Free fermions in disguise: an open chain of ten spins with multi-spin terms

Each site has a spin ½ with Pauli matrices X, Y, Z, and a string is a product of these. Enclose the lowest eigenvalue E₀ of
  (a) H = −3X₁ − Z₁X₂ − 2Z₁Z₂X₃ − Z₂Z₃X₄ − 3Z₂Z₃Z₄X₅ − 2Z₄Z₅X₆ − 2Z₅Z₆X₇ − Z₆Z₇X₈ − 2Z₆Z₇Z₈X₉ − 2Z₈Z₉X₁₀
  (b) H = −X₁ − Z₁X₂ − Z₁Z₂X₃ − Z₂Z₃X₄ − Z₂Z₃Z₄X₅ − Z₄Z₅X₆ − Z₅Z₆X₇ − Z₆Z₇X₈ − Z₆Z₇Z₈X₉ − Z₈Z₉X₁₀
  (c) H = −X₁ − Z₁X₂ − Z₁Z₂X₃ − 2Z₂Z₃X₄ − Z₂Z₃Z₄X₅ − Z₄Z₅X₆ − 2Z₅Z₆X₇ − 2Z₆Z₇X₈ − 2Z₆Z₇Z₈X₉ − 2Z₈Z₉X₁₀

Bounds, including intermediate ones, are rounded outwards (lower ones down, upper ones up). Percentages come from the rounded numbers as printed.

(a) A sum Σ aP of mutually anticommuting strings squares to Σ a², so it is at least −√(Σ a²). Splitting the terms into such groups,
  −3X₁ − Z₁X₂ − 2Z₁Z₂X₃ ≥ −√(9 + 1 + 4) = −√14
  −3Z₂Z₃Z₄X₅ − 2Z₄Z₅X₆ − 2Z₅Z₆X₇ ≥ −√(9 + 4 + 4) = −√17
  −Z₆Z₇X₈ − 2Z₆Z₇Z₈X₉ − 2Z₈Z₉X₁₀ ≥ −√(1 + 4 + 4) = −3
  −Z₂Z₃X₄ ≥ −1
and E₀ ≥ −4 − √14 − √17 ≥ −11.8648.

Among earlier terms, the j-th anticommutes with just those from number k on, where k = 1, 1, 2, 2, 4, 5, 6, 6, 8 for j = 2 to 10. As k never falls, the anticommutation graph is a unit interval graph, with no claw and no chordless cycle beyond triangles. By the theorem of Fendley and of Elman, Chapman and Flammia, the levels are then all the sums Σ ±ε, where the 1/ε² are the roots of Q(u), the sum over commuting subsets of terms of Π(−u·coefficient²). Let Qⱼ be Q for the first j terms. A subset either omits the j-th term or omits its neighbours. From Q₀ = 1,
  Q₁ = Q₀ − 9uQ₀ = 1 − 9u
  Q₂ = Q₁ − uQ₀ = 1 − 10u
  Q₃ = Q₂ − 4uQ₀ = 1 − 14u
  Q₄ = Q₃ − uQ₁ = 1 − 15u + 9u²
  Q₅ = Q₄ − 9uQ₁ = 1 − 24u + 90u²
  Q₆ = Q₅ − 4uQ₃ = 1 − 28u + 146u²
  Q₇ = Q₆ − 4uQ₄ = 1 − 32u + 206u² − 36u³
  Q₈ = Q₇ − uQ₅ = 1 − 33u + 230u² − 126u³
  Q₉ = Q₈ − 4uQ₅ = 1 − 37u + 326u² − 486u³
  Q₁₀ = Q₉ − 4uQ₇ = 1 − 41u + 454u² − 1310u³ + 144u⁴
So x = ε² is a root of x⁴ − 41x³ + 454x² − 1310x + 144:
  0.33 < ε < 0.34, where it goes from about 6.7 to −1.4
  2.07 < ε < 2.08, where it goes from about −22 to 4.4
  3.42 < ε < 3.43, where it goes from about 42 to −35
  4.98 < ε < 4.99, where it goes from about −212 to 454

Hence E₀ ≥ −0.34 − 2.08 − 3.43 − 4.99 = −10.84 and E₀ ≤ −10.800, with a gap of at least 0.66 to the next distinct level. Numerically (uncertified) E₀ ≈ −10.8252, so the first bound was 9.6% too low.

(b) Grouping the terms,
  −Z₁X₂ − Z₁Z₂X₃ − Z₂Z₃X₄ − Z₂Z₃Z₄X₅ ≥ −√(1 + 1 + 1 + 1) = −2
  −Z₄Z₅X₆ − Z₅Z₆X₇ − Z₆Z₇X₈ − Z₆Z₇Z₈X₉ ≥ −√(1 + 1 + 1 + 1) = −2
  −X₁ − Z₈Z₉X₁₀ ≥ −2 (term by term)
and E₀ ≥ −6.

From Q₀ = 1,
  Q₁ = Q₀ − uQ₀ = 1 − u
  Q₂ = Q₁ − uQ₀ = 1 − 2u
  Q₃ = Q₂ − uQ₀ = 1 − 3u
  Q₄ = Q₃ − uQ₁ = 1 − 4u + u²
  Q₅ = Q₄ − uQ₁ = 1 − 5u + 2u²
  Q₆ = Q₅ − uQ₃ = 1 − 6u + 5u²
  Q₇ = Q₆ − uQ₄ = 1 − 7u + 9u² − u³
  Q₈ = Q₇ − uQ₅ = 1 − 8u + 14u² − 3u³
  Q₉ = Q₈ − uQ₅ = 1 − 9u + 19u² − 5u³
  Q₁₀ = Q₉ − uQ₇ = 1 − 10u + 26u² − 14u³ + u⁴
So x = ε² is a root of x⁴ − 10x³ + 26x² − 14x + 1:
  0.29 < ε < 0.3, where it goes from about 0.00059 to −0.057
  0.78 < ε < 0.79, where it goes from about −0.0087 to 0.11
  1.78 < ε < 1.79, where it goes from about 0.36 to −0.48
  2.47 < ε < 2.48, where it goes from about −2.1 to 2.8

Hence E₀ ≥ −0.3 − 0.79 − 1.79 − 2.48 = −5.36 and E₀ ≤ −5.320, with a gap of at least 0.58 to the next distinct level. Numerically E₀ ≈ −5.3295, so the first bound was 13% too low.

(c) Grouping the terms,
  −Z₁X₂ − Z₁Z₂X₃ − 2Z₂Z₃X₄ − Z₂Z₃Z₄X₅ ≥ −√(1 + 1 + 4 + 1) = −√7
  −Z₄Z₅X₆ − 2Z₅Z₆X₇ − 2Z₆Z₇X₈ − 2Z₆Z₇Z₈X₉ ≥ −√(1 + 4 + 4 + 4) = −√13
  −X₁ − 2Z₈Z₉X₁₀ ≥ −3 (term by term)
and E₀ ≥ −3 − √7 − √13 ≥ −9.2514.

From Q₀ = 1,
  Q₁ = Q₀ − uQ₀ = 1 − u
  Q₂ = Q₁ − uQ₀ = 1 − 2u
  Q₃ = Q₂ − uQ₀ = 1 − 3u
  Q₄ = Q₃ − 4uQ₁ = 1 − 7u + 4u²
  Q₅ = Q₄ − uQ₁ = 1 − 8u + 5u²
  Q₆ = Q₅ − uQ₃ = 1 − 9u + 8u²
  Q₇ = Q₆ − 4uQ₄ = 1 − 13u + 36u² − 16u³
  Q₈ = Q₇ − 4uQ₅ = 1 − 17u + 68u² − 36u³
  Q₉ = Q₈ − 4uQ₅ = 1 − 21u + 100u² − 56u³
  Q₁₀ = Q₉ − 4uQ₇ = 1 − 25u + 152u² − 200u³ + 64u⁴
So x = ε² is a root of x⁴ − 25x³ + 152x² − 200x + 64 = (x² − 17x + 8)(x² − 8x + 8):
  ε² = 17/2 − √257/2, so 0.695 < ε < 0.696
  ε² = 17/2 + √257/2, so 4.063 < ε < 4.064
  ε² = 4 − 2√2, so 1.082 < ε < 1.083
  ε² = 4 + 2√2, so 2.613 < ε < 2.614

Hence E₀ ≥ −0.696 − 1.083 − 2.614 − 4.064 = −8.457 and E₀ ≤ −8.453, with a gap of at least 1.39 to the next distinct level. Numerically E₀ ≈ −8.4554, so the first bound was 9.4% too low.